Forces and potentials from energy bounds for ¹Σ⁺ and ³Σ⁺ in two electrons on charges 3/2, 1/2 and 1/2 (line, R = 1.5 bohr)

Two electrons move in the continuum around fixed point charges: X(1), X(2) and X(3) lie on a line in that order, with spacing R, where R = 1.5. In atomic units Ĥ = h₁ + h₂ + 1/r₁₂, with h = −∇²/2 − (3/2)/r_X(1) − (1/2)/r_X(2) − (1/2)/r_X(3). Energies omit the Coulomb energy among the centres, (1/4)/1.5 + (3/4)/1.5 + (3/4)/3 ≈ 0.917. The point group is C∞v, of whose rotations about the z axis only multiples of 45° are used to sort the states. In each of the sectors ¹Σ⁺ (totally symmetric) and ³Σ⁺, the levels are E₀ ≤ E₁ ≤ …, with each multiplet counted once. What does an enclosure of E₀ prove about the exact state?

Bounds are rounded outwards (lower ones and ρ down, upper ones up), and the factor 2λ + 2c − s is rounded up. Relative widths come from the printed numbers.

Certified lower bounds on the levels of h include −1.6424 (1σ), −0.8806 (2σ), −0.5381 (3σ) and −0.4111 (4σ). Their sums bound the levels of Ĥ, as the repulsion is positive. Bazley's projection, 1/r₁₂ ≥ (Q r₁₂ Q)⁻¹ with Q spanned by the pairs of 43 orbitals, restores part of it:

sector | some low configurations without repulsion | Bazley's E₀ ≥ | Bazley's E₁ ≥
¹Σ⁺ | (1σ)² −3.2848, 1σ 2σ −2.5230, 1σ 3σ −2.1805 | −2.5222 | −2.0481
³Σ⁺ | 1σ 2σ −2.5230, 1σ 3σ −2.1805, 1σ 4σ −2.0535 | −2.1355 | −1.8807

A normalized ψ of K correlated Gaussians has λ = ⟨Ĥ⟩ and r = (Ĥ − λ)ψ. Even with half its kinetic energy, h is certified to stay above −2.9. So with T the electrons' kinetic energy and any s > 0, Ĥ + c ≥ (T + s)/2 for c = 5.8 + s/2. Given ρ ≤ E₁ and μ ≥ ⟨r|(Ĥ + c)⁻¹|r⟩, the weighted Temple inequality bounds λ − E₀ by ε = μ(ρ + c)/(ρ − λ). Where Bazley's bound on E₀ is closer, ε is the distance to that. The part χ of ψ orthogonal to the exact state lies above ρ and has ⟨χ|Ĥ − E₀|χ⟩ ≤ ε, so ‖χ‖² ≤ b = ε/(ρ − λ) and ⟨χ|T|χ⟩ ≤ τ = 2ε + (2λ + 2c − s)b. By hydrogen's inequality ⟨χ|1/r|χ⟩ ≤ ‖χ‖‖∇χ‖, its 1/r₁₂ is at most √(bτ), and its Σ1/r over both electrons twice that. For an operator A ≥ 0, √⟨A⟩ obeys the triangle inequality, so the exact mean lies between the two values (√⟨ψ|A|ψ⟩ ± √⟨χ|A|χ⟩)², once the larger is divided by 1 − b. Each step is rounded outwards, with μ covering the rounding of λ, and each ± has one more unit in its last digit for the rounding of the root before it.

¹Σ⁺ has ρ = −2.049, s = 2 and c = 6.8. Some smaller bases give:

K | λ | μ | ε | b | τ | √(T in ψ) ± √τ | exact T
32 | −2.49004 | 0.000728 | 0.00785 | 0.0178 | 0.134 | 1.259 ± 0.368 | [0.7, 2.7]
64 | −2.490334 | 8.20×10⁻⁵ | 0.000883 | 0.00201 | 0.0151 | 1.259 ± 0.124 | [1.28, 1.92]
128 | −2.4903628 | 6.37×10⁻⁶ | 0.0000686 | 0.000156 | 0.00117 | 1.2588 ± 0.0344 | [1.49, 1.68]

At K = 256 (28 s), λ = −2.49036491 and μ = 6.79×10⁻⁷. Rounding up, ε = 0.00000731, b = 0.00000731/0.44136491 = 1.66×10⁻⁵, τ = 2·0.00000731 + 6.62·1.66×10⁻⁵ = 0.000125 and √(bτ) = 4.56×10⁻⁵.

A | mean in ψ | its root ± √(bound in χ) | exact mean | relative width
T | 1.58455 | 1.2588 ± 0.0113 | [1.556, 1.614] | 3.7%
1/r₁₂ | 0.660716 | 0.81284 ± 0.00677 | [0.649, 0.672] | 3.5%
Σ1/r_X(1) | 2.394770 | 1.54750 ± 0.00956 | [2.365, 2.425] | 2.5%
Σ1/r_X(2) | 1.482118 | 1.21742 ± 0.00956 | [1.458, 1.506] | 3.2%
Σ1/r_X(3) | 0.804837 | 0.89713 ± 0.00956 | [0.787, 0.823] | 4.5%

³Σ⁺ has ρ = −1.881, s = 2 and c = 6.8. Some smaller bases give:

K | λ | μ | ε | b | τ | √(T in ψ) ± √τ | exact T
32 | −2.1315 | 0.00111 | 0.0040 | 0.0160 | 0.126 | 1.272 ± 0.356 | [0.8, 2.7]
64 | −2.13202 | 0.000136 | 0.00267 | 0.0107 | 0.0839 | 1.273 ± 0.291 | [0.9, 2.5]
128 | −2.132073 | 1.39×10⁻⁵ | 0.000273 | 0.00109 | 0.00855 | 1.2725 ± 0.0926 | [1.39, 1.87]

At K = 256 (28 s), λ = −2.1320782 and μ = 1.94×10⁻⁶. Rounding up, ε = 0.0000381, b = 0.0000381/0.2510782 = 0.000152, τ = 2·0.0000381 + 7.34·0.000152 = 0.00120 and √(bτ) = 0.000428.

A | mean in ψ | its root ± √(bound in χ) | exact mean | relative width
T | 1.61935 | 1.2725 ± 0.0348 | [1.53, 1.71] | 11%
1/r₁₂ | 0.35747 | 0.5979 ± 0.0208 | [0.333, 0.383] | 14%
Σ1/r_X(1) | 1.92531 | 1.3876 ± 0.0294 | [1.84, 2.01] | 8.8%
Σ1/r_X(2) | 1.34725 | 1.1607 ± 0.0294 | [1.27, 1.42] | 11%
Σ1/r_X(3) | 1.09462 | 1.0462 ± 0.0294 | [1.03, 1.16] | 12%

The total energy E is E₀ ∈ [λ − ε, λ] plus the centres' own [0.9166, 0.9167]. The virial theorem gives the force on a uniform stretch, −R dE/dR = E + ⟨T⟩:

state | E | E + ⟨T⟩ | dE/dR | the frame tends to
¹Σ⁺ | [−1.5738, −1.5736] | [−0.0178, 0.0404] | [−0.027, 0.012] | undecided
³Σ⁺ | [−1.2156, −1.2153] | [0.3144, 0.4947] | [−0.33, −0.20] | expand

The exact means are ordered (with overlapping ones in braces) as follows.
T: {³Σ⁺, ¹Σ⁺}
1/r₁₂: ³Σ⁺ < ¹Σ⁺
Σ1/r_X(1): ³Σ⁺ < ¹Σ⁺
Σ1/r_X(2): ³Σ⁺ < ¹Σ⁺
Σ1/r_X(3): ¹Σ⁺ < ³Σ⁺